O(3) quantum rotors on the kagome lattice

Each site of the infinite kagome lattice (corner-sharing triangles) has a unit vector n with 3 components, whose squared angular momentum L² has levels l(l + 1). A site has 4 neighbours.
H = ½ Σ L_i² − 4 Σ_⟨ij⟩ n_i·n_j.
Bound the ground-state energy per site, e.

Bounds are rounded outwards (lower ones down, upper ones up). Gaps come from the printed bounds.

Write the coupling as −8n·γn, where the matrix γ has 1/4 on bonds. Then −1 ≤ γ ≤ 1, and dropping L² gives e ≥ −8. Next give each bond the share |γ_ij| of its ends' kinetic energy. Its ground state is rotation invariant, and there it is |γ_ij| times the pendulum L² − 16 cos θ, with cos θ = n_i·n_j, which is tridiagonal on the zonal harmonics C_l, since cos θ C_l = ((l + 1)C_(l+1) + l C_(l−1))/(2l + 1). Its off-diagonal entries are negative, so putting any positive numbers in place of the C_l bounds it by the least ratio of a row's value to its C_l. Successive ratios C_l/C_(l−1) = 0.679, 0.469, 0.333, 0.247, 0.227, 1, 1, … give at least −10.87. The shares add up to ½ per site, so e ≥ −5.435.

Completing a square gives L_i² ≥ div F_i − F_i² for any tangent field F_i. For a matrix B = b(γ), let F_i be the part of (Bn)_i tangent to the sphere, and s = n_i·(Bn)_i. Then L_i² ≥ 2(B_ii − s) + s² − (Bn)_i², and s² − 2s ≥ −1. What is left of H is a quadratic form in unit vectors, which its extreme eigenvalue bounds, so
e ≥ tr b − 1/2 − ½ max(b² + 16γ),
with the trace taken per site and the maximum over −1 ≤ γ ≤ 1. Closed walks give tr γ² = 4/4² = 1/4, tr γ³ = 4/4³ = 1/16, tr γ⁴ = 28/4⁴, tr γ⁵ = 60/4⁵ and tr γ⁶ = 264/4⁶, while tr γ = 0.
b = 3.11 − 2.57γ has tr b = 3.11 and b² + 16γ = 9.6721 + 0.0146γ + 6.6049γ² ≤ 16.292, so e ≥ −5.536.
b = 3.95 − 2.43γ − 1.27γ² has tr b = 3.6325 and b² + 16γ = 15.6025 − 3.197γ − 4.1281γ² + 6.1722γ³ + 1.6129γ⁴ ≤ 16.063, so e ≥ −4.899.
b = 4 − 2.09γ − 1.07γ² − 0.64γ³ has tr b = 3.6925 and b² + 16γ = 16 − 0.72γ − 4.1919γ² − 0.6474γ³ + 3.8201γ⁴ + 1.3696γ⁵ + 0.4096γ⁶ ≤ 16.04, so e ≥ −4.828.
The spherical model's b = √(16 − 16γ) has tr b ≥ 3.8138 by Gauss quadrature, so e ≥ −4.687, which is the spin-wave energy less 1/2.

From above, independent rotors with |ψ|² = exp(κ cos θ) have ⟨cos θ⟩ = m(κ) = coth κ − 1/κ and energy ¼κm − 8m². At κ = 7.5, m = 0.86667 and e ≤ −4.383. If |ψ|² is the distribution of the directions of correlated Gaussian vectors, the bound is only −3.515.

The table collects the lower bounds, by the degree of b. Gaps to −4.383 are relative to the best trial state's zero-point energy, −4.383 + 8 = 3.617.
method | e ≥ | gap | seconds
single bonds | −5.435 | 29% | –
degree 1 | −5.536 | 32% | 0.007
degree 2 | −4.899 | 14% | 0.01
degree 3 | −4.828 | 12% | 0.01
degree 5 | −4.725 | 9.5% | 0.04
degree 8 | −4.696 | 8.7% | 0.1
square root | −4.687 | 8.4% | 0.09
So −4.687 ≤ e ≤ −4.383. Second-order perturbation theory gives −(2 × 16)/6 ≈ −5.333, below the proved floor. Spin waves give −8 + 3.814 ≈ −4.19, above a trial state.

With N components, the coupling scaled as N(N − 1), and the better lower bound's gap relative to the size of the upper bound:
N | factor | e ≥ (bonds) | e ≥ (square root) | e ≤ | state | gap
2 | 1/3 | −1.884 | −1.691 | −1.572 | product | 7.6%
5 | 10/3 | −17.60 | −14.75 | −13.84 | product | 6.6%
9 | 12 | −62.22 | −51.16 | −48.14 | product | 6.3%
16 | 40 | −205.60 | −167.22 | −159.42 | Gaussian | 4.9%
32 | 496/3 | −844.60 | −682.69 | −666.81 | Gaussian | 2.4%